Bound states of a network with seven attractive vertices and four leads

The wires are AB, BC, BD, CG, DE, DF, DG, EH, FI, HJ, IK, JL of length 1. Half-infinite leads start at E and I (three of them). A continuous ψ has the energy ∫ψ′² + Σαψ(vertex)², with α = −2 at C, F, G, H, I, J and K; α = 0 at A, B, D, E and L. Count the levels λ = −κ² below the continuum, and bound them.

Bounds on λ and κ are rounded outwards (lower ones down, upper ones up), and for the supersolution κ coth κℓ is rounded down and κ/sinh κℓ up. Percentages and factors come from the printed bounds, and are rounded up.

For given vertex values, named after the vertices, the least energy is approached with ψ linear on the wires and nearly constant on the leads:

A² + 3B² + 4D² + 2E² − K² + L² − 2AB − 2BC − 2BD − 2CG − 2DE − 2DF − 2DG − 2EH − 2FI − 2HJ − 2IK − 2JL
= (A − B)² − (K + I)² + (I − F)² − (F + D)² + (L − J)² − (J + H)² + (H − E)² + (E − D)² + 2(B − C/2 − D/2)² − (1/2)(C + D + 2G)² + 4D² + 2G².

With four negative squares, there are exactly four negative levels.

Cutting every wire at its midpoint lowers all levels, and forcing ψ = 0 at a vertex's neighbours raises the lowest. Either way, each attractive vertex is left at the centre of a star, whose κ solves one equation.

vertex | cut star | pinned star
C, F, G, H, J | κ[2 tanh(κ/2)] = 2, κ ≤ 1.544 | unbound: Σ1/ℓ = 2 ≥ 2
I | κ[3 + 2 tanh(κ/2)] = 2, κ ≤ 0.564 | unbound: Σ1/ℓ = 2 ≥ 2
K | κ[tanh(κ/2)] = 2, κ ≤ 2.4 | κ[coth(κ)] = 2, κ ≥ 1.91

So −5.76 ≤ λ₁ ≤ −3.64.

For given vertex values, the least energy plus κ²∫ψ² is a quadratic form. Its matrix Q has the diagonal α + κ×(leads) + Σκ coth κℓ and the off-diagonals −κ/sinh κℓ. At κ = 1.97, (κ coth κℓ, κ/sinh κℓ) is (2.048, 0.561) for ℓ = 1. Rounded down and applied to (1, 1, 1, 1, 1, 1, 1, 1, 2, 1, 24, 1), Q gives

A: 2.048×1 − 0.561×1 = 1.487
B: 6.144×1 − 0.561×(1 + 1 + 1) = 4.461
C: 2.096×1 − 0.561×(1 + 1) = 0.974
D: 8.192×1 − 0.561×(1 + 1 + 1 + 1) = 5.948
E: 6.066×1 − 0.561×(1 + 1) = 4.944
F: 2.096×1 − 0.561×(1 + 2) = 0.413
G: 2.096×1 − 0.561×(1 + 1) = 0.974
H: 2.096×1 − 0.561×(1 + 1) = 0.974
I: 8.006×2 − 0.561×(1 + 24) = 1.987
J: 2.096×1 − 0.561×(1 + 1) = 0.974
K: 0.048×24 − 0.561×2 = 0.03
L: 2.048×1 − 0.561×1 = 1.487

Such a positive vector with no negative row (a supersolution) makes Q positive semidefinite, so λ₁ ≥ −3.8809. In general Q has one negative pivot for each level below −κ². Take the pivots from A to L.

At κ = 1.962 they are 2.04, 5.97, 2.03, 8.11, 6.01, 2.04, 1.88, 2.03, 7.81, 1.93, 0.00058, 1.88, and at 1.961 the negative one is K's −0.00037, so −3.8495 ≤ λ₁ ≤ −3.8455.
At κ = 1.312 they are 1.52, 4.17, 0.895, 5.91, 4.25, 0.934, 0.237, 0.895, 4.31, 0.386, −0.618, 0.013, and at 1.311 the negative ones are K's −0.62 and L's −0.0012, so −1.7214 ≤ λ₂ ≤ −1.7187.
At κ = 1.249 they are 1.47, 4.00, 0.794, 5.71, 4.09, 0.836, 0.0020, 0.425, −9.87, 0.460, −0.593, 0.434, and at 1.248 the negative ones are G's −0.0020, K's −0.63 and L's −0.52, so −1.5601 ≤ λ₃ ≤ −1.5575.
At κ = 0.776 they are 1.19, 2.89, 0.102, 3.70, 2.94, 0.147, −16.6, 0.103, −1.37, −5.46, 0.029, 0.110, and at 0.775 the negative ones are G's −17, I's −1.4, J's −5.5 and L's −3.1, so −0.6022 ≤ λ₄ ≤ −0.6006.

Against those upper bounds, κ² of the deepest cut stars overstates the binding energies by at most 50%, 39%, 54% and a factor of 4.0, and the supersolution, with κ set just above the numerical ground state's, overstates the first by at most 0.93%.

With R the inverse of the zero-energy form's matrix, changing one α by −1/Rᵥᵥ makes that form singular, and a level passes through zero.

vertex | α | Rᵥᵥ | the count becomes
A | 0 | 3/2 | 5 for α < −2/3
B | 0 | 1/2 | 5 for α < −2
C | −2 | 1/4 | 5 for α < −6
D | 0 | 1/4 | 5 for α < −4
E | 0 | 5/4 | 5 for α < −4/5
F | −2 | −3/4 | 3 for α ≥ −2/3
G | −2 | 1/2 | 5 for α < −4
H | −2 | 9/4 | 5 for α < −22/9 ≈ −2.44
I | −2 | 1/4 | 5 for α < −6
J | −2 | 5/4 | 5 for α < −14/5
K | −2 | −3/4 | 3 for α ≥ −2/3
L | 0 | 9/4 | 5 for α < −4/9 ≈ −0.444